Eleven neutrons in the 0i13/2 shell with a delta force: bounds on the lowest I = 15/2 level

Eleven neutrons occupy one j = 13/2 orbit, a finite basis of 14 states, as in the simplest model of ¹⁹³Pb on a ¹⁸²Pb core. In MeV,
H = −2 n₀ − 0.49 n₂ − 0.27 n₄ − 0.17 n₆ − 0.12 n₈ − 0.08 n₁₀ − 0.05 n₁₂,
where n_J counts the pairs of angular momentum J = 0, 2, …, 12. The pair energies are those of an attractive contact force, scaled and rounded. Bound E, the lowest of the two levels with total spin I = 15/2.

Bounds are rounded outwards (lower ones down, upper ones up), and the certificate's collected terms down. Gaps and percentages come from the printed numbers.

⟨H⟩ depends only on the mean n_J ≥ 0, so minimizing it under any conditions that every state obeys bounds E from below. There are 11·10/2 = 55 pairs, so E ≥ 55·(−2) = −110. Written as a sum over pairs, I² fixes X = 6 n₂ + 20 n₄ + 42 n₆ + 72 n₈ + 110 n₁₀ + 156 n₁₂ at I(I + 1) + 11·9·j(j + 1) = 255/4 + 19305/4 = 4890. These sum rules give −48.875, at n₀ = 615/26 and n₁₂ = 815/26.

The square of the rank-k multipole operator (k = 2, …, 13) can't be negative. Recoupled into pairs, it is G_k = 11 + 2 Σ R_k(J) n_J ≥ 0, with R_k(J) = −14{13/2 13/2 J; 13/2 13/2 k} (a 6j symbol). The three holes form pairs too. In a channel of w = 2J + 1 states, reordering the operators counts h_J = n_J + w(1 − 2·11/14) ≥ 0 of them, so n₀ ≥ 4/7, n₂ ≥ 20/7, n₄ ≥ 36/7, n₆ ≥ 52/7, n₈ ≥ 68/7, n₁₀ ≥ 12 and n₁₂ ≥ 100/7. With v particles unpaired (the seniority), the quasi-spin Casimir gives n₀ = (11 − v)(5 − v)/28. Only v = 3 occurs here, so n₀ = 4/7.

Of these 20 inequalities the minimum violates twelve. Each step imposes the violated one that raises the bound most. Only the closest runners-up are named, and bounds come from the unrounded minima.
1. Imposing n₀ ≤ 4/7 gives E ≥ −14.427, at n₀ = 4/7, n₂ ≈ 24.01 and n₁₂ ≈ 30.42. In its place, G₁₃ (which was −36) would give −15.587, G₃ (which was −59) would give −21.396 and G₇ (which was −43) would give −25.936.
2. G₁₃ ≈ 11 − 2 n₀ − 1.3 n₂ − 0.4673 n₄ − 0.0885 n₆ − 0.008 n₈ − 0.0003 n₁₀ − 3×10⁻⁶ n₁₂ is −21.4 there. Imposing G₁₃ ≥ 0 gives E ≥ −9.338, at n₀ = 4/7, n₂ ≈ 5.97, n₆ ≈ 23.74 and n₁₂ ≈ 24.73. In its place, G₃ (which was −43) would give −10.033, G₅ (which was −25) would give −12.491 and n₈ ≥ 68/7 would give −12.714.
3. Imposing n₁₀ ≥ 12 gives E ≥ −9.218, at n₀ = 4/7, n₂ ≈ 6.32, n₆ ≈ 18.42, n₁₀ = 12 and n₁₂ ≈ 17.68. In its place, G₅ (which was −12) would give −9.231.
4. G₈ = 11 + (41990 n₀ − 17119 n₂ + 7885 n₄ − 3489 n₆ + 4401 n₈ − 14675 n₁₀ − 1703 n₁₂)/20995 is −5.9 there. Imposing G₈ ≥ 0 gives E ≥ −9.145, at n₀ = 4/7, n₂ ≈ 3.92, n₄ ≈ 7.88, n₆ ≈ 12.19, n₁₀ = 12 and n₁₂ ≈ 18.44. In its place, n₄ ≥ 36/7 would give −9.170.
5. G₃ = 11 − (48620 n₀ + 31603 n₂ + 2105 n₄ − 19994 n₆ − 16654 n₈ + 10725 n₁₀ + 17303 n₁₂)/24310 is −4.31 there. Imposing G₃ ≥ 0 gives E ≥ −9.134, at n₀ = 4/7, n₂ ≈ 6.37, n₄ ≈ 2.00, n₆ ≈ 5.95, n₈ ≈ 13.61, n₁₀ = 12 and n₁₂ ≈ 14.50. In its place, n₈ ≥ 68/7 would give −9.137.
6. G₅ = 11 − (184756 n₀ + 39083 n₂ − 81415 n₄ − 2886 n₆ + 64614 n₈ − 60159 n₁₀ + 73931 n₁₂)/92378 is −4.20 there. Imposing G₅ ≥ 0 gives E ≥ −9.005, at n₀ = 4/7, n₂ ≈ 5.20, n₄ ≈ 3.54, n₆ ≈ 8.96, n₈ ≈ 9.12, n₁₀ = 12 and n₁₂ ≈ 15.61. In its place, G₁₀ (which was −4.8) would give −9.006.
7. Imposing n₄ ≥ 36/7 gives E ≥ −8.949, at n₀ = 4/7, n₂ ≈ 4.75, n₄ = 36/7, n₆ ≈ 5.58, n₈ ≈ 11.92, n₁₀ = 12 and n₁₂ ≈ 15.04. In its place, n₈ ≥ 68/7 would give −8.996.
8. Imposing n₆ ≥ 52/7 gives E ≥ −8.927, at n₀ = 4/7, n₂ ≈ 4.53, n₄ = 36/7, n₆ = 52/7, n₈ ≈ 9.80, n₁₀ = 12 and n₁₂ ≈ 15.53. In its place, G₁₀ (which was −0.15) would give −8.946.
Now all 20 hold, and G₁₃, G₈ and G₅ are no longer tight. For a certificate, subtract the conditions with rounded multipliers, collect terms, and give all 55 pairs the lowest coefficient:
H ≥ H − 1.4233 (4/7 − n₀) − 0.058849 h₁₀ − 0.10219 G₃ − 0.060549 h₄ − 0.011938 h₆ − 0.0025326 (X − 4890)
≥ 11.55327 − 0.37232 n₀ − 0.37235 n₂ − 0.37236 n₄ − 0.37236 n₆ − 0.37236 n₈ − 0.37236 n₁₀ − 0.37236 n₁₂
≥ 11.55327 − 55·0.37236 ≥ −8.927.
Leaving out one group at a time, the linear program falls to −10.674 without seniority, to −9.032 without the hole pairs and to −8.942 without the odd-rank G_k, and can spare the even-rank G_k.

Trial states in this sector bound E from above. One of greatest G₂, with n_J ≈ 0.57, 3.57, 5.50, 8.23, 9.84, 12.00, 15.28, gives E ≤ −8.682. The best I = 15/2 vector in 12 determinants (20 ms), with n_J ≈ 0.57, 3.59, 5.55, 8.03, 10.00, 12.01, 15.25, gives E ≤ −8.687. The best vector's excess of 0.240 MeV over −8.927 comes from the certificate's terms (multiplier times value in the unrounded state), led by 0.10219·2.01 for G₃ (86%), 0.060549·0.406 for h₄ (10%) and 0.011938·0.598 for h₆ (3%). The other 1% is rounding and smaller terms.

For O of the form a†a†a† (T1) or a†a†a (T2), the three-body terms of O†O + OO† ≥ 0 cancel, which leaves 34 matrix conditions on the n_J, of size ≤ 7. Step 8 violates seven, above all T2 at rank 7/2. That one implies −103 n₀ − 97 n₂ + 111 n₄ + 67 n₆ − 16 n₈ + 38 n₁₀ − 59 n₁₂ ≥ 0, where step 8 has −47, and this cut alone gives −8.896. With all 34, a minimum (uncertified) has n_J ≈ 0.57, 4.20, 5.47, 7.53, 9.71, 12.00, 15.51.
conditions | E ≥ | gap | time
sum rules | −48.875 | 2061% | <1 ms
linear program | −8.927 | 12% | 2 ms
+ T1 | −8.927 | 12% | 20 ms
+ T2 | −8.861 | 8.9% | 60 ms
Gaps to the upper bound are shares of the 1.95 MeV spread of the pair energies. So −8.861 ≤ E ≤ −8.687 MeV, with the lower bound from the T2 row, whose own certificate isn't printed.

Nearby spins have these numbers of levels, two lower bounds and upper bound.
I | levels | linear program | + T1, T2 | E ≤
7/2 | 1 | −9.05 | −8.97 | −8.60
9/2 | 2 | −9.03 | −8.95 | −8.73
11/2 | 2 | −9.00 | −8.93 | −8.88
13/2 | 2 | −10.19 | −10.14 | −10.03
15/2 | 2 | −8.93 | −8.87 | −8.68
17/2 | 2 | −8.89 | −8.82 | −8.69
19/2 | 1 | −8.84 | −8.77 | −8.46
21/2 | 2 | −8.78 | −8.71 | −8.44
The ground state lies at or below −10.03. Run on all 15 possible spins, listed or not, the linear program proves that it has I = 13/2, the least bound among the rest being −9.08 at I = 3/2.